# Completing a square for each off-diagonal term: one S–O σ bond and one lone pair of hydrogen thioperoxide with its H3–O–S–H4 dihedral at 30°

Hydrogen thioperoxide (H₂OS, SMILES OS), turned about its O–S bond so that the dihedral H3–O–S–H4 is 30° (from 103°). Bond lengths in Å: O–S 1.66. We keep 4 electrons in 3 localized RHF/6-31G* orbitals, and freeze the other 22. Filled in the mean field: 1 = σ(O–S), 2 = p(O). Empty: 3 = σ*(O–S).

H = Σ h_pq E_pq + ½ Σ (pq|rs) (E_pq E_rs − δ_qr E_ps), where E_pq = a†_p↑ a_q↑ + a†_p↓ a_q↓. It is defined by these rounded integrals, in units of 10 millihartree, with h_pq = h_qp and (pq|rs) = (qp|rs) = (rs|pq). Any others are zero.
h11 = −282, h22 = −248, h33 = −165, h13 = −45, h23 = 1
(11|11) = 75, (11|22) = 61, (11|33) = 56, (22|22) = 77, (22|33) = 48, (33|33) = 51
(12|12) = 5, (13|13) = 15, (23|23) = 2
(11|13) = 12, (22|13) = 18, (22|23) = −1, (33|13) = 5
(12|23) = 2

Proved bounds are rounded outwards, the gaps between them come from the printed numbers, and a number after “at most” is rounded up. Means, estimates and other approximate numbers below are rounded one at a time, so a list of them can miss its exact total in the last digit, and one that shows as zero may just be small. The bounds and gains that are used to compare choices come from unrounded coefficients, so a proof with rounded ones can differ from them. Choices that are combined are tuned again together, so their gains do not simply add.

The aim is to bound the lowest energy E with two up and two down electrons from below, by using the Cauchy–Schwarz inequality to trade every term that moves electrons for terms that only count them.

## A trial state

H is small enough to diagonalize numerically, so we use the ground state and its energy to choose a short trial state, allowing up to nine configurations and 30 determinants in all. For an upper bound, mix these configurations, where |↑2↓⟩ means a†_1↑ a†_2↑ a†_2↓ a†_3↓ acting on the vacuum, and so on:
φ1 = |220⟩
φ2 = |022⟩
φ3 = |↑2↓⟩ − |↓2↑⟩
The determinant |220⟩ has the energy −2·282 − 2·248 + 75 + 77 + 4·61 − 2·5 = −674. By the Slater–Condon rules, the lower triangle of ⟨φi|H + 674|φj⟩ is
φ1: 0
φ2: 15, 164
φ3: 2, −12, 180
Take ψ = 100 φ1 − 9 φ2 − 2 φ3. Then ⟨ψ|H + 674|ψ⟩ = −14228 and ⟨ψ|ψ⟩ = 10089, so E ≤ −674 − 14228/10089 ≤ −675.41.

## The terms to pay for

Write a1 = a_1↑ and b1 = a_1↓, x1 = a1†a1 and y1 = b1†b1 for their occupations, x1′ = 1 − x1, and so on. Let D be the part of H that is diagonal in these occupations. The ground state can be taken even or odd under reversing all spins. Then a term and its mirror image have the same mean, so we add their coefficients, and we average over each determinant and its mirror image. Measured from −674, D has the values
|220⟩ 0, |2↑↓⟩ 34, |↑2↓⟩ 75, |202⟩ 100, |↑↓2⟩ 117, |022⟩ 164

The amplitude of a single hop can depend on the other occupations. Wherever the hop can act, we can rewrite it by using x + x′ = 1 and the fixed numbers of electrons: the x′ add up to 1 and the y′ add up to 1. We choose the form whose pieces will be cheapest, which usually means factors that are rarely 1 in ψ:
a3†a1: −90 + 24 y1 + 32 x2 + 36 y2 + 10 y3 becomes −12 y1′ − 24 y2′ + 2 y3′
a3†a2: 2 − 2 y2 becomes 2 y2′

The rest of H is then Σ t (X + X†), with these terms.

| term | X | t | 2t ⟨X⟩ in ψ |
| --- | --- | --- | --- |
| 1 | a1†b2†b1a2 | 5 | 0.00 |
| 2 | a1†b3†b2a2 | 4 | 0.00 |
| 3 | a1†b3†b1a3 | 15 | 0.01 |
| 4 | a2†b2†b1a1 | 5 | 0.00 |
| 5 | a2†b3†b2a1 | 4 | 0.00 |
| 6 | a2†b3†b2a3 | 2 | 0.00 |
| 7 | a3†b3†b1a1 | 15 | −2.68 |
| 8 | a3†b3†b2a2 | 2 | 0.00 |
| 9 | y1′a3†a1 | −12 | −0.04 |
| 10 | y2′a3†a1 | −24 | 0.00 |
| 11 | y3′a3†a1 | 2 | −0.08 |
| 12 | y2′a3†a2 | 2 | 0.00 |

## Choosing how to factor each term

If X = ±A†B, and α and β are positive with αβ ≥ t², then
α A†A + β B†B + t (X + X†) = (αA ± tB)†(αA ± tB)/α + (β − t²/α) B†B ≥ 0.
So the term can be traded for −α A†A − β B†B, which is diagonal. In a state where these two have the means p and q, the best ratio is α/β = q/p, and the trade costs 2|t| √(pq). We want the factoring with the smallest pq, among those with at most two fermion operators in each factor. To estimate p and q, use ψ, adding 0.001 to the probability of every determinant, without normalizing again, so that none is free.

Term 3, a1†b3†b1a3:
(b3a1)†(b1a3): ⟨x1y3⟩ ≈ 0.0044 and ⟨x3y1⟩ ≈ 0.0044, which costs about 0.13
−(b1†a1)†(b3†a3): ⟨x1y1′⟩ ≈ 0.0024 and ⟨x3y3′⟩ ≈ 0.0024, which costs about 0.07
(a3†a1)†(b3†b1): ⟨x1x3′⟩ ≈ 0.9946 and ⟨y1y3′⟩ ≈ 0.9946, which costs about 29.84
(b1†b3)†(a1†a3): ⟨y1′y3⟩ ≈ 0.0114 and ⟨x1′x3⟩ ≈ 0.0114, which costs about 0.34
−(a3†b3)†(a1†b1): ⟨x3′y3⟩ ≈ 0.0024 and ⟨x1′y1⟩ ≈ 0.0024, which costs about 0.07
(a3†b1†)†(a1†b3†): ⟨x3′y1′⟩ ≈ 0.0014 and ⟨x1′y3′⟩ ≈ 0.0014, which costs about 0.04
Take (a3†b1†)†(a1†b3†).

Term 7, a3†b3†b1a1:
(b3a3)†(b1a1): ⟨x3y3⟩ ≈ 0.012 and ⟨x1y1⟩ ≈ 0.995, which costs about 3.28
−(b1†a3)†(b3†a1): ⟨x3y1′⟩ ≈ 0.010 and ⟨x1y3′⟩ ≈ 0.993, which costs about 2.99
(a1†a3)†(b3†b1): ⟨x1′x3⟩ ≈ 0.01143 and ⟨y1y3′⟩ ≈ 0.99457, which costs about 3.20
(b1†b3)†(a3†a1): ⟨y1′y3⟩ ≈ 0.01143 and ⟨x1x3′⟩ ≈ 0.99457, which costs about 3.20
−(a1†b3)†(a3†b1): ⟨x1′y3⟩ ≈ 0.010 and ⟨x3′y1⟩ ≈ 0.993, which costs about 2.99
(a1†b1†)†(a3†b3†): ⟨x1′y1′⟩ ≈ 0.00903 and ⟨x3′y3′⟩ ≈ 0.99218, which costs about 2.84
Take (a1†b1†)†(a3†b3†).

Term 9, y1′a3†a1:
(b1†a3)†(b1†a1): ⟨x3y1′⟩ ≈ 0.0100 and ⟨x1y1′⟩ ≈ 0.0024, which costs about 0.12
−(a1†b1†)†(a3†b1†): ⟨x1′y1′⟩ ≈ 0.0090 and ⟨x3′y1′⟩ ≈ 0.0014, which costs about 0.09
(y1′)†(a3†a1): ⟨y1′⟩ ≈ 0.0114 and ⟨x1x3′⟩ ≈ 0.9946, which costs about 2.56
(a1†a3)†(y1′): ⟨x1′x3⟩ ≈ 0.0114 and ⟨y1′⟩ ≈ 0.0114, which costs about 0.27
Take −(a1†b1†)†(a3†b1†).

Term 10, y2′a3†a1:
(b2†a3)†(b2†a1): ⟨x3y2′⟩ ≈ 0.002 and ⟨x1y2′⟩ ≈ 0.002, which costs about 0.10
−(a1†b2†)†(a3†b2†): ⟨x1′y2′⟩ ≈ 0.001 and ⟨x3′y2′⟩ ≈ 0.001, which costs about 0.05
(y2′)†(a3†a1): ⟨y2′⟩ ≈ 0.003 and ⟨x1x3′⟩ ≈ 0.995, which costs about 2.62
(a1†a3)†(y2′): ⟨x1′x3⟩ ≈ 0.011 and ⟨y2′⟩ ≈ 0.003, which costs about 0.28
Take −(a1†b2†)†(a3†b2†).

## Balancing the squares

Factor the other terms by the same rule. The bound will be the lowest value of what is left of D, so no determinant may be lowered too far. Each proof is tuned with a small margin for rounding and a slight preference for small α and β, which can lower its bound a little. With the ratios that suit ψ, |220⟩ would be left at about −1.6. Shifting the ratios numerically, to make the lowest value as high as possible, gives these.

| term | t | X | α A†A | β B†B | slack in ψ |
| --- | --- | --- | --- | --- | --- |
| 1 | 5 | (a2†b1†)†(a1†b2†) | 5 x2′y1′ | 5 x1′y2′ | 0.00 |
| 2 | 4 | (a2†b2†)†(a1†b3†) | 4.1 x2′y2′ | 3.91 x1′y3′ | 0.00 |
| 3 | 15 | (a3†b1†)†(a1†b3†) | 15 x3′y1′ | 15 x1′y3′ | 0.02 |
| 4 | 5 | (a1†b1†)†(a2†b2†) | 1.38 x1′y1′ | 18.2 x2′y2′ | 0.01 |
| 5 | 4 | (a1†b2†)†(a2†b3†) | 4 x1′y2′ | 4 x2′y3′ | 0.00 |
| 6 | 2 | (a3†b2†)†(a2†b3†) | 2 x3′y2′ | 2 x2′y3′ | 0.00 |
| 7 | 15 | (a1†b1†)†(a3†b3†) | 160 x1′y1′ | 1.41 x3′y3′ | 0.01 |
| 8 | 2 | (a2†b2†)†(a3†b3†) | 78 x2′y2′ | 0.06 x3′y3′ | 0.06 |
| 9 | −12 | −(a1†b1†)†(a3†b1†) | 3.39 x1′y1′ | 42.6 x3′y1′ | 0.00 |
| 10 | −24 | −(a1†b2†)†(a3†b2†) | 24 x1′y2′ | 24 x3′y2′ | 0.00 |
| 11 | 2 | −(a1†b3†)†(a3†b3†) | 75 x1′y3′ | 0.06 x3′y3′ | 0.01 |
| 12 | 2 | −(a2†b2†)†(a3†b2†) | 0.8 x2′y2′ | 5 x3′y2′ | 0.00 |

What is left of D is
|220⟩ −1.53, |2↑↓⟩ 15.5, |↑2↓⟩ −0.755, |202⟩ −1.1, |↑↓2⟩ 98, |022⟩ −0.77
Its lowest value gives E ≥ −674 − 1.53 = −675.53. That is at most 0.12 below the upper bound. The slacks in the table account for 0.11, and determinants that are left above the lowest for 0.01.

## Looking for better squares

No ratios can do much better with these squares, because they can't rule out a mixture of determinants with about these probabilities, each including its mirror image, in which the terms lower the energy by as much as the squares allow:
|220⟩ 0.989, |2↑↓⟩ 0.0000014, |↑2↓⟩ 0.0014, |202⟩ 0.00064, |022⟩ 0.0086
These are rounded, and any under 0.000001 are left out, so they may not add up to exactly 1.

A new square can help only if it rules that mixture out.
- Another factoring can help only if its pq is smaller for the mixture.
- Putting 1 = a†a + aa† between A† and B, for any spin orbital, gives factors with one more fermion operator, which lower fewer determinants.
- A square of two products lets its term lower the energy, whatever its sign in ψ. If the term doesn't really lower the energy, add a third product that cancels the other two on ψ. Its cross terms change other terms' coefficients.

For each term, we scan all the other factorings, and all the ways to insert 1 just once in its present factoring, to find which cost least for the mixture. We also scan the terms' factors for a third product that cancels well. The candidates are the most promising few of each kind, judged by their costs and by the terms' signs in ψ.

With the best unrounded ratios, the squares so far give about −675.50. Here are the candidates that the scan picks, with costs from the unrounded probabilities, and each with the rise from that when all the ratios are balanced again (computed, not proved).
1. Factor some of term 3 as −(b1†a1)†(b3†a3). Its cost for the mixture goes from 0.02 to 0.02. Rise: 0.00.
2. Square a3†b1† + a1†b3† + 0.44 a1†b1† for term 3. That term's full cost for the mixture is 0.02, and it contributes 0.01 in ψ. Rise: 0.02.
3. Square a1†b1† + a2†b2† + 0.09 a3†b3† for term 4. That term's full cost for the mixture is 0.02, and it contributes 0.00 in ψ. Rise: 0.03.
4. Factor some of term 7 as −(b1†a3)†(b3†a1). Its cost for the mixture goes from 2.77 to 2.77. Rise: 0.00.
5. Square a1†b1† + a3†b1† + 0.07 a3†b3† for term 9. That term's full cost for the mixture is 0.06, and it contributes −0.04 in ψ. Rise: 0.00.
We add them in turn, largest rise first, and keep up to four that each gain more than 0.03 plus 6% of the gap to the upper bound, both alone and on top of those already kept. If together they close less than 15% of that gap, we keep none.
Take candidate 3, for a bound of about −675.47.

We scan again, and try five candidates, but none adds enough to keep. The best would raise the bound by about 0.02 (computed, not proved).

## The improved proof

With |A|² = A†A, subtract
5|a1†b1† + a2†b2† + 0.09 a3†b3†|², which takes 5 x1′y1′ + 5 x2′y2′ + 0.0405 x3′y3′ from D
That leaves t = 0 for term 4, t = 14.55 for term 7 and t = 1.55 for term 8.

| term | t | X | α A†A | β B†B | slack in ψ |
| --- | --- | --- | --- | --- | --- |
| 1 | 5 | (a2†b1†)†(a1†b2†) | 5 x2′y1′ | 5 x1′y2′ | 0.00 |
| 2 | 4 | (a2†b2†)†(a1†b3†) | 5.97 x2′y2′ | 2.69 x1′y3′ | 0.00 |
| 3 | 15 | (a3†b1†)†(a1†b3†) | 15 x3′y1′ | 15 x1′y3′ | 0.02 |
| 5 | 4 | (a1†b2†)†(a2†b3†) | 4 x1′y2′ | 4 x2′y3′ | 0.00 |
| 6 | 2 | (a3†b2†)†(a2†b3†) | 2 x3′y2′ | 2 x2′y3′ | 0.00 |
| 7 | 14.55 | (a1†b1†)†(a3†b3†) | 156 x1′y1′ | 1.36 x3′y3′ | 0.00 |
| 8 | 1.55 | (a2†b2†)†(a3†b3†) | 89 x2′y2′ | 0.03 x3′y3′ | 0.03 |
| 9 | −12 | −(a1†b1†)†(a3†b1†) | 3.37 x1′y1′ | 42.8 x3′y1′ | 0.00 |
| 10 | −24 | −(a1†b2†)†(a3†b2†) | 24 x1′y2′ | 24 x3′y2′ | 0.00 |
| 11 | 2 | −(a1†b3†)†(a3†b3†) | 76 x1′y3′ | 0.06 x3′y3′ | 0.01 |
| 12 | 2 | −(a2†b2†)†(a3†b2†) | 1.16 x2′y2′ | 3.46 x3′y2′ | 0.00 |

What is left of D is
|220⟩ −1.4905, |2↑↓⟩ 16.27, |↑2↓⟩ −0.745, |202⟩ −1.13, |↑↓2⟩ 98, |022⟩ −0.37
Its lowest value gives E ≥ −674 − 1.4905 = −675.4905. That is at most 0.09 below the upper bound. The slacks in the table account for 0.06, the squares of three products for 0.00, and determinants that are left above the lowest for 0.01. Rounding accounts for the remaining 0.02.

## Result

So, rounding outwards, −675.50 ≤ E ≤ −675.41 is proved for this Hamiltonian. The window is 0.09 wide (about 0.90 millihartree), against the 1.41 by which the upper bound lies below the lowest determinant. Diagonalizing in floating point gives E ≈ −675.44, which isn't part of the proof.

# The same method for one Zn–H σ bond and one empty orbital of Zn(NH₃)H₃⁻

Zn(NH₃)H₃⁻, tetrahedral at the metal. Bond lengths in Å: Zn–H7 1.58. We keep 2 electrons in 3 atom-centred combinations of RHF/def2-SVP orbitals, and freeze the other 42. They are 1 = sp(Zn→H7), 2 = s(H7), 3 = p(Zn).

H = Σ h_pq E_pq + ½ Σ (pq|rs) (E_pq E_rs − δ_qr E_ps), where E_pq = a†_p↑ a_q↑ + a†_p↓ a_q↓. It is defined by these rounded integrals, in units of 10 millihartree, with h_pq = h_qp and (pq|rs) = (qp|rs) = (rs|pq). Any others are zero.
h11 = −12, h22 = −55, h33 = 9, h12 = −29, h13 = −2, h23 = 3
(11|11) = 36, (11|22) = 37, (11|33) = 30, (22|22) = 81, (22|33) = 25, (33|33) = 33
(12|12) = 2, (13|13) = 4
(11|13) = 1, (22|12) = −4, (22|23) = −1, (33|13) = 1

The aim is to bound the lowest energy E with one up and one down electron from below, by using the Cauchy–Schwarz inequality to trade every term that moves electrons for terms that only count them.

## A trial state

H is small enough to diagonalize numerically, so we use the ground state and its energy to choose a short trial state, allowing up to nine configurations and 30 determinants in all. For an upper bound, mix these configurations, where |↑↓0⟩ means a†_1↑ a†_2↓ acting on the vacuum, and so on:
φ1 = |↑↓0⟩ − |↓↑0⟩
φ2 = |020⟩
φ3 = |200⟩
φ4 = |↑0↓⟩ − |↓0↑⟩
The determinant |↑↓0⟩ has the energy −12 − 55 + 37 = −30. By the Slater–Condon rules, the lower triangle of ⟨φi|H + 30|φj⟩ is
φ1: 4
φ2: −66, 1
φ3: −58, 2, 42
φ4: 6, 0, −2, 122
Take ψ = 42 φ1 + 50 φ2 + 25 φ3 − φ4. Then ⟨ψ|H + 30|ψ⟩ = −358476 and ⟨ψ|ψ⟩ = 6655, so E ≤ −30 − 358476/6655 ≤ −83.86.

## The terms to pay for

The ground state can be taken even or odd under reversing all spins. Then a term and its mirror image have the same mean, so we add their coefficients, and we average over each determinant and its mirror image. Measured from −30, D has the values
|↑↓0⟩ 0, |020⟩ 1, |0↑↓⟩ 9, |200⟩ 42, |↑0↓⟩ 57, |002⟩ 81

The amplitude of a single hop can depend on the other occupations. Wherever the hop can act, we can rewrite it by using x + x′ = 1 and the fixed numbers of electrons: the x add up to 1 and the y add up to 1. We choose the form whose pieces will be cheapest, which usually means factors that are rarely 1 in ψ:
a2†a1: −58 − 8 y2 becomes −58 y1 − 66 y2 − 58 y3
a3†a1: −4 + 2 y1 + 2 y3 becomes −2 y1 − 4 y2 − 2 y3
a3†a2: 6 − 2 y2 becomes 6 y1 + 4 y2 + 6 y3

The rest of H is then Σ t (X + X†), with these terms.

| term | X | t | 2t ⟨X⟩ in ψ |
| --- | --- | --- | --- |
| 1 | a1†b2†b1a2 | 2 | 1.06 |
| 2 | a1†b3†b1a3 | 4 | 0.00 |
| 3 | a2†b2†b1a1 | 2 | 0.75 |
| 4 | a3†b3†b1a1 | 4 | 0.00 |
| 5 | y1a2†a1 | −58 | −18.30 |
| 6 | y2a2†a1 | −66 | −41.65 |
| 7 | y3a2†a1 | −58 | 0.00 |
| 8 | y1a3†a1 | −2 | 0.02 |
| 9 | y2a3†a1 | −4 | 0.00 |
| 10 | y3a3†a1 | −2 | 0.00 |
| 11 | y1a3†a2 | 6 | −0.08 |
| 12 | y2a3†a2 | 4 | 0.00 |
| 13 | y3a3†a2 | 6 | 0.00 |

## Choosing how to factor each term

Term 1, a1†b2†b1a2:
(b2a1)†(b1a2): ⟨x1y2⟩ ≈ 0.266 and ⟨x2y1⟩ ≈ 0.266, which costs about 1.06
−(b1†a1)†(b2†a2): ⟨x1y1′⟩ ≈ 0.267 and ⟨x2y2′⟩ ≈ 0.267, which costs about 1.07
(a2†a1)†(b2†b1): ⟨x1x2′⟩ ≈ 0.362 and ⟨y1y2′⟩ ≈ 0.362, which costs about 1.45
(b1†b2)†(a1†a2): ⟨y1′y2⟩ ≈ 0.6437 and ⟨x1′x2⟩ ≈ 0.6437, which costs about 2.57
−(a2†b2)†(a1†b1): ⟨x2′y2⟩ ≈ 0.267 and ⟨x1′y1⟩ ≈ 0.267, which costs about 1.07
(a2†b1†)†(a1†b2†): ⟨x2′y1′⟩ ≈ 0.269 and ⟨x1′y2′⟩ ≈ 0.269, which costs about 1.08
Take (b2a1)†(b1a2).

Term 4, a3†b3†b1a1:
(b3a3)†(b1a1): ⟨x3y3⟩ ≈ 0.001 and ⟨x1y1⟩ ≈ 0.095, which costs about 0.08
−(b1†a3)†(b3†a1): ⟨x3y1′⟩ ≈ 0.002 and ⟨x1y3′⟩ ≈ 0.361, which costs about 0.21
(a1†a3)†(b3†b1): ⟨x1′x3⟩ ≈ 0.0032 and ⟨y1y3′⟩ ≈ 0.3621, which costs about 0.27
(b1†b3)†(a3†a1): ⟨y1′y3⟩ ≈ 0.0032 and ⟨x1x3′⟩ ≈ 0.3621, which costs about 0.27
−(a1†b3)†(a3†b1): ⟨x1′y3⟩ ≈ 0.002 and ⟨x3′y1⟩ ≈ 0.361, which costs about 0.21
(a1†b1†)†(a3†b3†): ⟨x1′y1′⟩ ≈ 0.380 and ⟨x3′y3′⟩ ≈ 1.004, which costs about 4.94
Take (b3a3)†(b1a1).

Term 5, y1a2†a1:
(b1a2)†(b1a1): ⟨x2y1⟩ ≈ 0.2661 and ⟨x1y1⟩ ≈ 0.0949, which costs about 18.43
−(a1†b1)†(a2†b1): ⟨x1′y1⟩ ≈ 0.2672 and ⟨x2′y1⟩ ≈ 0.0961, which costs about 18.59
(y1)†(a2†a1): ⟨y1⟩ ≈ 0.36213 and ⟨x1x2′⟩ ≈ 0.36213, which costs about 42.01
(a1†a2)†(y1): ⟨x1′x2⟩ ≈ 0.644 and ⟨y1⟩ ≈ 0.362, which costs about 56.01
Take (b1a2)†(b1a1).

Term 6, y2a2†a1:
(b2a2)†(b2a1): ⟨x2y2⟩ ≈ 0.3767 and ⟨x1y2⟩ ≈ 0.2661, which costs about 41.79
−(a1†b2)†(a2†b2): ⟨x1′y2⟩ ≈ 0.37766 and ⟨x2′y2⟩ ≈ 0.26706, which costs about 41.92
(y2)†(a2†a1): ⟨y2⟩ ≈ 0.644 and ⟨x1x2′⟩ ≈ 0.362, which costs about 63.73
(a1†a2)†(y2): ⟨x1′x2⟩ ≈ 0.6437 and ⟨y2⟩ ≈ 0.6437, which costs about 84.97
Take (b2a2)†(b2a1).

Term 7, y3a2†a1:
(b3a2)†(b3a1): ⟨x2y3⟩ ≈ 0.001 and ⟨x1y3⟩ ≈ 0.001, which costs about 0.12
−(a1†b3)†(a2†b3): ⟨x1′y3⟩ ≈ 0.0020 and ⟨x2′y3⟩ ≈ 0.0022, which costs about 0.24
(y3)†(a2†a1): ⟨y3⟩ ≈ 0.00315 and ⟨x1x2′⟩ ≈ 0.36213, which costs about 3.92
(a1†a2)†(y3): ⟨x1′x2⟩ ≈ 0.64372 and ⟨y3⟩ ≈ 0.00315, which costs about 5.22
Take (b3a2)†(b3a1).

## Balancing the squares

Factor the other terms by the same rule. With the ratios that suit ψ, |0↑↓⟩ would be left at about −96.5. Shifting the ratios numerically, to make the lowest value as high as possible, gives these.

| term | t | X | α A†A | β B†B | slack in ψ |
| --- | --- | --- | --- | --- | --- |
| 1 | 2 | (b2a1)†(b1a2) | 2 x1y2 | 2 x2y1 | 2.12 |
| 2 | 4 | (b3a1)†(b1a3) | 4 x1y3 | 4 x3y1 | 0.00 |
| 3 | 2 | (b2a2)†(b1a1) | 1.06 x2y2 | 3.78 x1y1 | 1.50 |
| 4 | 4 | (b3a3)†(b1a1) | 109 x3y3 | 0.15 x1y1 | 0.01 |
| 5 | −58 | (b1a2)†(b1a1) | 35.23 x2y1 | 95.5 x1y1 | 0.00 |
| 6 | −66 | (b2a2)†(b2a1) | 57.55 x2y2 | 75.7 x1y2 | 0.03 |
| 7 | −58 | (b3a2)†(b3a1) | 36.41 x2y3 | 92.4 x1y3 | 0.01 |
| 8 | −2 | (b1a3)†(b1a1) | 21 x3y1 | 0.2 x1y1 | 0.04 |
| 9 | −4 | (b2a3)†(b2a1) | 44 x3y2 | 0.37 x1y2 | 0.10 |
| 10 | −2 | (b3a3)†(b3a1) | 5 x3y3 | 0.8 x1y3 | 0.00 |
| 11 | 6 | (b1a3)†(b1a2) | 106 x3y1 | 0.34 x2y1 | 0.03 |
| 12 | 4 | (b2a3)†(b2a2) | 51 x3y2 | 0.32 x2y2 | 0.12 |
| 13 | 6 | (b3a3)†(b3a2) | 24.2 x3y3 | 1.49 x2y3 | 0.00 |

What is left of D is
|↑↓0⟩ −57.82, |020⟩ −57.93, |0↑↓⟩ −57.45, |200⟩ −57.63, |↑0↓⟩ −57.1, |002⟩ −57.2
Its lowest value gives E ≥ −30 − 57.93 = −87.93. That is at most 4.07 below the upper bound. The slacks in the table account for 3.96, and determinants that are left above the lowest for 0.09. Rounding accounts for the remaining 0.02.

## Looking for better squares

No ratios can do much better with these squares, because they can't rule out a mixture of determinants with about these probabilities, each including its mirror image, in which the terms lower the energy by as much as the squares allow:
|↑↓0⟩ 0.539, |020⟩ 0.356, |0↑↓⟩ 0.0043, |200⟩ 0.099, |↑0↓⟩ 0.0017, |002⟩ 0.00013
These are rounded, and any under 0.000001 are left out, so they may not add up to exactly 1.

With the best unrounded ratios, the squares so far give about −87.83. Here are the candidates that the scan picks, with costs from the unrounded probabilities, and each with the rise from that when all the ratios are balanced again (computed, not proved).
1. Factor some of term 1 as −(b1†a1)†(b2†a2). Its cost for the mixture goes from 1.08 to 1.08. Rise: 0.00.
2. Square b2a1 + b1a2 − 1.7 b2a2 for term 1. That term's full cost for the mixture is 1.08, and it contributes 1.06 in ψ. Rise: 2.12.
3. Factor some of term 3 as −(b1†a2)†(b2†a1). Its cost for the mixture goes from 0.75 to 0.76. Rise: 0.00.
4. Square b1a2 − b1a1 − 0.4 b2a1 for term 5. That term's full cost for the mixture is 18.95, and it contributes −18.30 in ψ. Rise: 0.00.
5. Square b2a2 − b2a1 − 0.32 b1a1 for term 6. That term's full cost for the mixture is 40.87, and it contributes −41.65 in ψ. Rise: 0.00.
Take candidate 2, for a bound of about −85.71.

What can't be ruled out now is a mixture of determinants with about these probabilities, each including its mirror image, in which the terms lower the energy by as much as the squares allow:
|↑↓0⟩ 0.521, |020⟩ 0.372, |0↑↓⟩ 0.0047, |200⟩ 0.100, |↑0↓⟩ 0.0018, |002⟩ 0.00014
These are rounded, and any under 0.000001 are left out, so they may not add up to exactly 1.

With the best unrounded ratios, the squares so far give about −85.71. Here are the candidates that the scan picks, with costs from the unrounded probabilities, and each with the rise from that when all the ratios are balanced again (computed, not proved).
1. Factor some of term 1 as −(b1†a1)†(b2†a2). Its cost for the mixture goes from 1.04 to 1.05. Rise: 0.00.
2. Factor some of term 3 as −(b1†a2)†(b2†a1). Its cost for the mixture goes from 0.77 to 0.78. Rise: 0.00.
3. Square b2a2 + b1a1 − 1.8 b1a2 for term 3. That term's full cost for the mixture is 0.77, and it contributes 0.75 in ψ. Rise: 1.51.
4. Square b1a2 − b1a1 − 0.4 b2a1 for term 5. That term's full cost for the mixture is 18.75, and it contributes −18.30 in ψ. Rise: 0.00.
5. Square b2a2 − b2a1 − 0.32 b1a1 for term 6. That term's full cost for the mixture is 41.09, and it contributes −41.65 in ψ. Rise: 0.00.
Take candidate 3, for a bound of about −84.20.

We allow only two rounds, so we stop here.

## The improved proof

With |A|² = A†A, subtract
16.4|b2a1 + b1a2 − 1.7 b2a2|², which takes 16.4 x1y2 + 16.4 x2y1 + 47.396 x2y2 from D
5.7|b2a2 + b1a1 − 1.8 b1a2|², which takes 5.7 x2y2 + 5.7 x1y1 + 18.468 x2y1 from D
That leaves t = −14.4 for term 1, t = −3.7 for term 3, t = −47.74 for term 5 and t = 0.02 for term 6.

| term | t | X | α A†A | β B†B | slack in ψ |
| --- | --- | --- | --- | --- | --- |
| 1 | −14.4 | (b2a1)†(b1a2) | 14.4 x1y2 | 14.4 x2y1 | 0.00 |
| 2 | 4 | (b3a1)†(b1a3) | 4 x1y3 | 4 x3y1 | 0.00 |
| 3 | −3.7 | (b2a2)†(b1a1) | 1.81 x2y2 | 7.6 x1y1 | 0.00 |
| 4 | 4 | (b3a3)†(b1a1) | 103 x3y3 | 0.16 x1y1 | 0.02 |
| 5 | −47.74 | (b1a2)†(b1a1) | 27.66 x2y1 | 82.4 x1y1 | 0.01 |
| 6 | 0.02 | (b2a2)†(b2a1) | 0.02 x2y2 | 0.02 x1y2 | 0.03 |
| 7 | −58 | (b3a2)†(b3a1) | 35.64 x2y3 | 94.4 x1y3 | 0.01 |
| 8 | −2 | (b1a3)†(b1a1) | 19 x3y1 | 0.22 x1y1 | 0.04 |
| 9 | −4 | (b2a3)†(b2a1) | 40 x3y2 | 0.4 x1y2 | 0.11 |
| 10 | −2 | (b3a3)†(b3a1) | 5.3 x3y3 | 0.76 x1y3 | 0.00 |
| 11 | 6 | (b1a3)†(b1a2) | 99 x3y1 | 0.37 x2y1 | 0.04 |
| 12 | 4 | (b2a3)†(b2a2) | 48 x3y2 | 0.34 x2y2 | 0.13 |
| 13 | 6 | (b3a3)†(b3a2) | 26.2 x3y3 | 1.38 x2y3 | 0.00 |

What is left of D is
|↑↓0⟩ −54.259, |020⟩ −54.266, |0↑↓⟩ −53.51, |200⟩ −54.08, |↑0↓⟩ −53.58, |002⟩ −53.5
Its lowest value gives E ≥ −30 − 54.266 = −84.266. That is at most 0.41 below the upper bound. The slacks in the table account for 0.39, the squares of three products for 0.00, and determinants that are left above the lowest for 0.02.

## Result

So, rounding outwards, −84.27 ≤ E ≤ −83.86 is proved for this Hamiltonian. The window is 0.41 wide (about 4.1 millihartree), against the 53.86 by which the upper bound lies below the lowest determinant. Diagonalizing in floating point gives E ≈ −83.89, which isn't part of the proof.